Casimir bounds for Mn₈ as an 8-site fragment of the triangular lattice

All 8 sites are Mn²⁺ (s = 5/2). H = Σ J Sᵢ·Sⱼ over 11 bonds (model values, cm⁻¹):
J = 3 on 1–2, 1–3, 2–3, 3–4, 3–5, 4–5, 4–6, 5–6, 6–7, 6–8, 7–8
Bound E₀, the lowest of its 1,679,616 energies, by splitting H into solvable pieces.

Bounds, including those in the coupled state's steps, are rounded outwards (lower ones down, upper ones up). Gaps, the slack and its shares come from the printed numbers.

If H is a sum of pieces, E₀ is at least the sum of their lowest eigenvalues. S(A) sums the spins on the sites A, so S(A)² = Σ s(s+1) + 2Σ Sᵢ·Sⱼ. Two such spins of sizes a and b, coupled to c (written a ⊗ b → c), have S(A)·S(B) = [c(c+1) − a(a+1) − b(b+1)]/2. Images are under the 16 symmetries generated by (4 5), (7 8), (1 2) and (1 7)(2 8)(3 6).

Minimizing each bond, E₀ ≥ −11×3×(5/2)×(5/2 + 1) = −288.75. That would need S₃·S(1,2,4,5) = −4×8.75 = −35, below its minimum −27.5.

A star is a site with some of its neighbours. A linear program shares the couplings among stars:
  1.5 S₃·S(1,2,4,5) ≥ −1.5×(5/2)×(10 + 1) = −41.25; likewise S₆·S(4,5,7,8)
  1.5 S₄·S(3,5,6) ≥ −1.5×(5/2)×(15/2 + 1) = −31.875; likewise S₅·S(3,4,6)
  1.5 S₁·S(2,3) ≥ −1.5×(5/2)×(5 + 1) = −22.5; likewise S₂·S(1,3), S₇·S(6,8) and S₈·S(6,7)
Pairs in several pieces get their full J: 2×1.5 = 3 on 1–2, 1–3, 3–4, 4–5 (and pairs equivalent by symmetry). So E₀ ≥ −2×41.25 − 2×31.875 − 4×22.5 = −236.25. No weights do better: ⟨Sᵢ·Sⱼ⟩ = −7.5 on 1–2, 1–3, 2–3, 6–7, 6–8, 7–8; −6.25 on 3–4, 3–5, 4–6, 5–6; −8.75 on 4–5 obeys all such inequalities at this energy. But it makes S(1,2,3)² = 26.25 + 2×(−3×7.5) = −18.75, below its minimum 0.75.

Adding triangles:
  1.5 S(1,2,3)² ≥ 1.5×(1/2)×(3/2) = 1.125; likewise S(6,7,8)²
  1.5 S₃·S(4,5) ≥ −1.5×(5/2)×(5 + 1) = −22.5; likewise S₆·S(4,5)
  0.75 S(3,4,5)² ≥ 0.75×(1/2)×(3/2) = 0.5625; likewise S(4,5,6)²
Pairs in several pieces get their full J: 2×1.5 = 3 on 3–4, 4–5 (and pairs equivalent by symmetry). Subtract the squares' s(s+1) terms, 13.5×8.75 = 118.125. So E₀ ≥ 2×1.125 − 2×22.5 + 2×0.5625 − 118.125 = −159.75. Bicliques such as S(3,6)·S(4,5) gain nothing.

S(A)², S(B)² and S(A)·S(B) commute, so mixed pieces are solvable too, bonded or not:
  3 S₃·S(1,2,4,5) + 0.5625 S(1,2,4,5)² is least at 5/2 ⊗ 6 → 7/2: 3×(−17.5) + 0.5625×42 = −28.875 [2 images]
  −1.125 S(1,2)·S(4,5) + 0.9375 S(1,2)² + 0.1875 S(4,5)² is least at 3 ⊗ 5 → 8: −1.125×15 + 0.9375×12 + 0.1875×30 = 0 [2 images]
Pairs in several pieces get their full J: 1.875 + 1.125 = 3 on 1–2; 1.125 − 1.125 = 0 on 1–4; 2×1.125 + 2×0.375 = 3 on 4–5 (and pairs equivalent by symmetry). Subtract the squares' s(s+1) terms, 9×8.75 = 78.75. So E₀ ≥ −2×28.875 − 78.75 = −136.5.

Any state's mean energy bounds E₀ from above. A collinear state with 3, 6 down frustrates 1–2, 4–5, 7–8 and gives −8×18.75 + 3×18.75 = −93.75. In a coupled state Sᵢ acts as gᵢS(A) (projection theorem), with g = 1 at first. Joining A to B adds the energy K times the product S(A)·S(B), where K = Σ J gᵢgⱼ over the bonds between them:
  Align S(4,5) to 5: g = 1/2, inner bonds 3×6.25 = 18.75.
  S₁ with S₂, 5/2 ⊗ 5/2 → 2: product (6 − 8.75 − 8.75)/2 = −5.75, K = 3, energy −17.25; g scales by 1/2 and 1/2.
  S₇ with S₈, 5/2 ⊗ 5/2 → 2: product (6 − 8.75 − 8.75)/2 = −5.75, K = 3, energy −17.25; g scales by 1/2 and 1/2.
  S(1,2) with S(4,5), 2 ⊗ 5 → 7: product (56 − 6 − 30)/2 = 10, K = 0, energy 0; g scales by (6 + 10)/56 = 2/7 and 5/7.
  S(1,2,4,5) with S₃, 7 ⊗ 5/2 → 9/2: product (24.75 − 56 − 8.75)/2 = −20, K = 2×3×(1/7) + 2×3×(5/14) = 3, energy −60; g scales by (56 − 20)/24.75 = 16/11 and −5/11.
  S(1…5) with S(7,8), 9/2 ⊗ 2 → 13/2: product (48.75 − 24.75 − 6)/2 = 9, K = 0, energy 0; g scales by (24.75 + 9)/48.75 = 9/13 and 4/13.
  S(1…5,7,8) with S₆, 13/2 ⊗ 5/2 → 4: product (20 − 48.75 − 8.75)/2 = −18.75, K = 2×3×(360/1001) + 2×3×(2/13) = 3084/1001, energy < −57.76.
So E₀ ≤ 18.75 − 2×17.25 − 60 − 57.76 = −133.51, with S = 4.

method | certified E₀ | relative gap to −134.76
11 bonds | ≥ −288.75 | 114%
+ 34 stars | ≥ −236.25 | 75%
+ 4 triangles | ≥ −159.75 | 19%
+ 1 biclique | ≥ −159.75 | 19%
4 pieces as above | ≥ −136.50 | 1.3%
SDP, ⟨O†O⟩ ≥ 0 for O linear in the spins (8 moments, <0.1 s) | ≥ −157.51 | 17%
SDP, O quadratic (77 moments, <0.1 s) | ≥ −135.63 | 0.65%
collinear | ≤ −93.75 | 30%
coupled | ≤ −133.51 | 0.93%
matrix-product state (25 multiplets kept, S = 4, 2 s) | ≤ −134.76 | 0

Uncertified ⟨Sᵢ·Sⱼ⟩, averaged over images, in the matrix-product state (coupled state in brackets): −5.75 (−5.75) on 1–2, −2.89 (−2.87) on 1–3, −7.03 (−6.94) on 3–4, 6.25 (6.25) on 4–5. The last split's slack, −134.76 + 136.5 = 1.74, divides among its pieces by how far their means in that state (from unrounded correlations) exceed their minima:
piece | mean | minimum | share with images
3 S₃·S(1,2,4,5) + 0.5625 S(1,2,4,5)² | −28.328 | −28.875 | 63%
−1.125 S(1,2)·S(4,5) + 0.9375 S(1,2)² + 0.1875 S(4,5)² | 0.32 | 0 | 37%